One qubit and two modes with transverse and anisotropic coupling

With Pauli matrices X, Y, Z and untruncated oscillators a and b, in units of a's quantum,
H = 0.5Z + a†a + 0.5b†b + 0.5X(a + a†) + [(0.6X + 0.3iY)b† + h.c.].
Bound the ground energy E from below, by sums of squares and by constraints on the ground state's moments.

Bounds are rounded outwards (lower ones down, upper ones up). Gaps and percentages come from the printed numbers, unless stated otherwise.

H is real and commutes with Z(−1)^(a†a + b†b). A Ritz state with up to 12 quanta gives E ≤ −1.1567028, which is S ≈ 0.657 below the uncoupled level at −0.500. Dropping the squares A†A with A = 0.5X + a and 0.5A†A with A = 1.2X + 0.6iY + b leaves −1.15 + 1.22Z, so E ≥ −2.3700, a gap of 1.8 S.

Any other squares A†A may be dropped too, if what remains acts on the qubit alone. Letting A combine a, a†, b, b† and qubit operators of the same symmetry gives −1.4402, closing 77% of that gap. Further terms in A, the best pair first:
Zb and Zb†: −1.2215, 95% closed (in their place, the pair with Za would reach about −1.3594).
Za and Za†: −1.2134, 95% closed.

Pruned and rounded, such a certificate is H = R + Σ Qᵢⱼvᵢ†vⱼ, with Q positive semidefinite and given by its lower triangle:
v = (X, iY, a, b, b†, Zb, Zb†),
Q = [0.72; −0.31, 0.47; 0.5, 0, 1; 0.17, 0.02, 0, 0.18; 0.13, −0.13, 0, 0, 0.07; 0.02, 0.17, 0, 0.06, 0, 0.18; −0.13, 0.13, 0, 0, −0.06, 0, 0.07].
Expanding reproduces H's terms with oscillators, here up to adjoints:
Xa: 0.5
Xb: 0.17 + 0.13 + 0.17 + 0.13 = 0.6
iYb: −0.02 − 0.13 − 0.02 − 0.13 = −0.3
a†a: 1
b†b: 0.18 + 0.07 + 0.18 + 0.07 = 0.5
Zb†b: 2·0.06 − 2·0.06 = 0
What remains is R = −1.33, so E ≥ −1.33. This short version closes 86% of the first gap.

Allowing every A that is linear in the oscillators is the same as minimizing ⟨H⟩ over moments of degree 2 with all ⟨A†A⟩ ≥ 0, and gives −1.2134. An eigenstate also has ⟨[H, O]⟩ = 0, which that optimum violates. Of the most violated cases, these four gain most, with shares from unrounded bounds:
[H, Xb] = −0.6 + 0.3Z − 0.5Xb + iYb − 0.6(Zb² − Zb†b) has the mean 0.19. Imposed alone, it closes 41% of what is left.
[H, Xa] = −0.5 − Xa + iYa − 0.6(Zab − Zb†a) has the mean 0.083. Imposed alone, it closes 6.3% of what is left.
[H, iYb] = 0.3 − 0.6Z + Xb − 0.5iYb − Zab − Za†b − 1.2(Zb² + Zb†b) has the mean 0.19. Imposed alone, it closes 3.0% of what is left.
[H, iYa] = −0.5Z + Xa − iYa − Za² − Za†a − 1.2(Zab + Zb†a) has the mean 0.086. Imposed alone, it closes 1.5% of what is left.
A ground state has ⟨O†[H, O]⟩ ≥ 0 as well, since O cannot lower its energy. The cases that limit the fourth moments are
O = a²: ⟨Xa†²a + 2a†²a²⟩ ≤ 0.
O = ab: ⟨0.6Xa†b†a + 0.3iYa†b†a + 0.5Xa†b†b + 1.5a†b†ab⟩ ≤ 0.
O = b²: ⟨1.2Xb†²b + 0.6iYb†²b + b†²b²⟩ ≤ 0.

In the table O runs over the products whose commutator fits the degree, and ⟨Oᵢ†[H, Oⱼ]⟩ is a positive matrix.
constraints | moments | lower bound | gap/S | time
degree 2: squares | 17 | −1.2134 | 0.086 | 10 ms
and [H, O] | 17 | −1.1718 | 0.023 | 10 ms
and O†[H, O] | 17 | −1.1718 | 0.023 | 30 ms
degree 4: squares alone | 75 | −1.2134 | 0.086 | 50 ms
and O†[H, O] for O = a², ab, b² | 75 | −1.1668 | 0.015 | 40 ms
and [H, O] | 75 | −1.1584 | 0.0026 | 50 ms
and O†[H, O] | 75 | −1.1567056 | 4.3e-6 | 90 ms
Squares of degree 4 alone gain nothing, as their quartic terms cannot cancel. The solver's residuals are bounded with the ground state's ‖aᵏψ‖ ≤ 0.5ᵏ and ‖bᵏψ‖ ≤ 1.8ᵏ, which follow from taking those powers for O. Maximizing ⟨H⟩ under the last row's constraints gives E ≤ −1.15611 with no trial state.

With ⟨H⟩ held below the Ritz bound, the sixth row encloses these moments of the equal mixture of ground states:
moment | first row's optimum (uncertified) | proved
⟨Z⟩ | −0.390 | [−0.45, −0.42]
⟨Xa⟩ | −0.419 | [−0.375, −0.365]
⟨Xb⟩ | −0.967 | [−0.84, −0.80]
⟨iYb⟩ | 0.192 | [0.179, 0.190]
⟨a²⟩ | 0.209 | [0.182, 0.188]
⟨a†a⟩ | 0.187 | [0.150, 0.158]
⟨b†b⟩ | 0.977 | [0.71, 0.77]